Completing the square for HeH₂³⁺ as a bent triatomic

Nuclei 1–3, of charges 1, 2, 1, are fixed in the xy plane with R₁₂ = 3, R₂₃ = 3 and an angle of 120° at 2, which the x axis bisects. An electron in ℝ³, at distances r₁, r₂, r₃ from them, has H = −½Δ − 1/r₁ − 2/r₂ − 1/r₃ in atomic units. We bound its ground energy E from below by an inequality that holds point by point.

Bounds are rounded outwards (lower ones down, upper ones up). Gaps, and the percentages of them closed, come from the printed numbers.

For any real vector field F, ‖∇ψ + Fψ‖² ≥ 0 shows that E is at least the infimum of W = V + ½div F − ½|F|², V being H's potential. With unit vectors uᵢ pointing away from the nuclei, div uᵢ = 2/rᵢ. So F = u₁ + 2u₂ + u₃ cancels V exactly, but reaches |F| = 4 far away and proves only E ≥ −8.

The point group C₂v makes the sites within {1,3} equivalent. The distances are
site | to 1 | to 2 | to 3
1 | 0 | 3 | 5.20
2 | 3 | 0 | 3

Keep those cusps but let F = Σ fᵢuᵢ weaken with tᵢ = rᵢ/(rᵢ + 3). Then V + ½div F = Σ [(fᵢ − Zᵢ)/rᵢ + ½uᵢ·∇fᵢ], Zᵢ being the charges. Tuning the coefficients, and then searching among round ones nearby, gives
f₁ = 1 − 1.5t₁ − 0.5t₁t₂ − 0.5t₁t₃,
f₂ = 2 − 5t₂ − 3t₂² + 5.5t₂(t₁+t₃),
and the others by symmetry. Far away every t is 1, so Σ fᵢ = 2×(−1.5) + 5 = 2 and W = −2. At some nearer points, in floating point, with W from the two rounded columns before it:
point | all tᵢ | all fᵢ | V + ½div F | ½F² | W
centroid | 0.47 0.25 0.47 | 0.13 1.85 0.13 | −1.104 | 1.625 | −2.729
midway 1–2 | 0.33 0.33 0.57 | 0.35 1.66 −0.04 | −1.355 | 0.810 | −2.165
midway 1–3 | 0.46 0.33 0.46 | 0.12 1.70 0.12 | −1.177 | 1.448 | −2.625
3 beyond 1, seen from the centroid | 0.50 0.66 0.73 | −0.10 1.85 −0.52 | −0.573 | 0.803 | −1.376
3 beyond 2, seen from the centroid | 0.63 0.50 0.63 | −0.31 2.24 −0.31 | −0.484 | 1.444 | −1.928
At a nucleus W stays finite, but can depend on the direction of approach: −2.52 ± 0.03 at 1 and −2.48 ± 0.29 at 2. The lowest value that a search finds is −2.866, at the distances 3.1, 0.68, 3.1 from the nuclei. Points prove nothing between them, so interval arithmetic covers space, up to symmetry, with about 9000 boxes, and proves W ≥ −2.87 in all of them and beyond. Hence E ≥ −2.87.

W is concave in the coefficients, so tuning them is a convex problem. The proved floors below come from unrounded coefficients, tuned with a penalty on their size and a margin far away to spare boxes; the last column is the optimum without those, on sample points and uncertified. If ten million boxes give no proof, the penalty is raised, and the table counts only the last try. Gaps are measured from the top of −2.677 ≤ E ≤ −2.657, which 17 Sturmian shells give in 2.5 s.
terms in fᵢ | coefficients | E ≥ | gap/(−E) | boxes | time | optimum
tᵢ | 2 | −3.63 | 37% | 2000 | 0.1 s | −3.61
up to tᵢ² | 4 | −3.45 | 30% | 2000 | 0.3 s | −3.40
up to tᵢ⁴ | 8 | −2.78 | 4.6% | 200000 | 0.5 s | −2.77
up to tᵢ², tᵢtⱼ | 7 | −2.84 | 6.9% | 10000 | 0.3 s | −2.82
up to tᵢ³, tᵢtⱼ | 9 | −2.737 | 3.0% | 20000 | 0.6 s | −2.735
up to tᵢ⁴, tᵢtⱼ, tᵢ²tⱼ, tᵢtⱼ² | 17 | −2.6764 | 0.73% | 1000000 | 2.8 s | −2.6754

From the optimum −3.40, two more powers of tᵢ close 85% of the gap, and the products tᵢtⱼ instead close 78%. In the second row, 83% of the optimum's Lagrange multipliers sit within 0.15 of {1,3}, where W swings over −2.67 ± 0.73 with the direction. With the products that swing is ± 0.0003. Leaving out one product and its symmetric partners lowers the optimum −2.82 to −2.94 for t₁t₂ (3 apart), but widens the fourth row's optimal gap by under a fifth for t₁t₃ (5.20 apart).